Two-sided bounds on the ionization energies of TiH₄

TiH₄ is a regular tetrahedron with twofold axes x, y and z. It has Ti–H = 1.69 Å. Ĥ is the Coulomb Hamiltonian of 8 electrons (18 more are frozen) in 9 orbitals: 4a₁² 3t₂⁶ of Hartree–Fock (RHF) in def2-TZVP, and the lowest 5 of the 6 virtual combinations closest to the MINAO space. Its rounded integrals define a finite-basis problem, not the continuum one. Energies are in eV, with totals counted from E(RHF) = −850.602 Eh. The Fock levels are 4a₁ −13.12 (67% on H), 3t₂ −12.35 (70% on H), 1e 2.36 (100% on Ti) and 4t₂ 3.23 (71% on Ti). Percentages are uncertified weights of orbitals on sets of like atoms and, below, of vectors in excitations i → a of the RHF determinant (only the largest are listed).

ψ is the lowest of 1368 ¹A states (in D₂). Bound the vertical ionization energies I₁ ≤ I₂ ≤ …, counted within each symmetry, to ²B₃ and ²A states of TiH₄⁺ in the same orbitals, with trial spaces of up to n + 1 holes and n particles (1h, 2h1p, …) and sharp floors under higher levels. Bounds are rounded outwards. Widths are taken from the printed bounds; other table entries, intermediate steps and diagnostics use unrounded values.

As exceptions, the intervals for I + ε and comparisons between bounds come from the printed numbers. In the tables, the Ritz value θ₁ is an upper bound, and so is rounded up.

A converged Temple bound fixes ψ's energy at −1.4695. Counted from there, Ritz values θ_j are upper bounds on I_j. Let W be the Gram matrix of their residuals, with W₁₁ = σ₁². Let β_m be level m + 1, rounded down after an untimed diagonalization and proved by a Cholesky factorization, so that I_(m+1) ≥ β_m. If θ_m < β_m, the eigenvalues of the m×m matrix θ_j δ_jk − W_jk/√((β_m − θ_j)(β_m − θ_k)) are lower bounds on I₁ to I_m (Lehmann; Temple for m = 1).

²B₃ has 1512 states, beginning with 77% 3t₂ hole, 81% 3t₂² → 1e, 52% 3t₂² → 1e and 51% 3t₂² → 1e, and β₁ = 13.44, β₂ = 13.64 and β₃ = 13.87. The bare 3t₂ hole has θ = 12.347 + 1.469, and 39% of its variance is from 2h1p terms; its largest part is 51% 3t₂³ → 4t₂². At 5h4p, θ₁ = 10.826, θ₂ = 13.452, W₁₁ = 0.1354, W₂₂ = 0.3092 and |W₁₂| = 0. Temple gives I₁ ≥ 10.826 − 0.1354/(13.44 − 10.826) ≈ 10.77. For m = 2 the diagonal is 10.826 − 0.1354/2.814 = 10.78 and 13.452 − 0.3092/0.188 = 11.81, so I₁ ≥ 10.77 and I₂ ≥ 11.80.
space | size | ms | θ₁ | σ₁ | I₁ ≥ (m = 1) | I₁ ≥ (m = 2) | I₁ ≥ (m = 3) | I₂ without β₁
1h | 1 | 2 | 13.82 | 6.13 | – | – | – | –
2h1p | 21 | 8 | 12.36 | 5.72 | −17.86 | – | – | ≤ 15.48
3h2p | 156 | 9 | 11.02 | 2.20 | 9.02 | – | – | ≤ 14.36
4h3p | 546 | 29 | 10.90 | 1.66 | 9.81 | −69.65 | −51.95 | [9.89, 13.59]
5h4p | 1071 | 140 | 10.827 | 0.368 | 10.774 | 10.778 | 10.781 | [11.80, 13.46]
6h5p | 1407 | 310 | 10.8240 | 0.0926 | 10.8206 | 10.8208 | 10.8211 | [13.379, 13.446]
At 4h3p, m = 2 is 74 times looser than Temple.

²A has 1512 states, beginning with 77% 4a₁ hole, 85% 3t₂² → 1e and 83% 3t₂² → 1e, and β₁ = 13.15 and β₂ = 13.36. The bare 4a₁ hole has θ = 13.120 + 1.469, and 30% of its variance is from 2h1p terms; its largest part is 66% 4a₁ 3t₂² → 4t₂². At 3h2p, Temple gives I₁ ≥ 11.654 − 2.651²/(13.15 − 11.654) ≈ 6.95.
space | size | ms | θ₁ | σ₁ | I₁ ≥ (m = 1) | I₁ ≥ (m = 2)
1h | 1 | 3 | 14.59 | 6.64 | – | –
2h1p | 21 | 9 | 13.27 | 6.54 | – | –
3h2p | 156 | 8 | 11.66 | 2.65 | 6.95 | –
4h3p | 546 | 25 | 11.52 | 2.03 | 8.99 | −38.11
5h4p | 1071 | 130 | 11.42 | 0.664 | 11.16 | 11.18
6h5p | 1407 | 300 | 11.4086 | 0.120 | 11.4002 | 11.4011
At 4h3p, m = 2 is 20 times looser than Temple.

The best bounds, including those from β, compare with Koopmans' theorem (ε is the Fock level, as rounded) as follows, for the distinct tabulated levels enclosed to within 2 eV:
state | largest part | I | width/I | Koopmans' −ε | I + ε
1 ²B₃ | 77% 3t₂ hole | [10.8211, 10.8240] | 0.027% | 12.35 | [−1.5289, −1.5260]
1 ²A | 77% 4a₁ hole | [11.4011, 11.4086] | 0.066% | 13.12 | [−1.7189, −1.7114]
2 ²B₃ | 81% 3t₂² → 1e | [13.44, 13.446] | 0.045% | – | –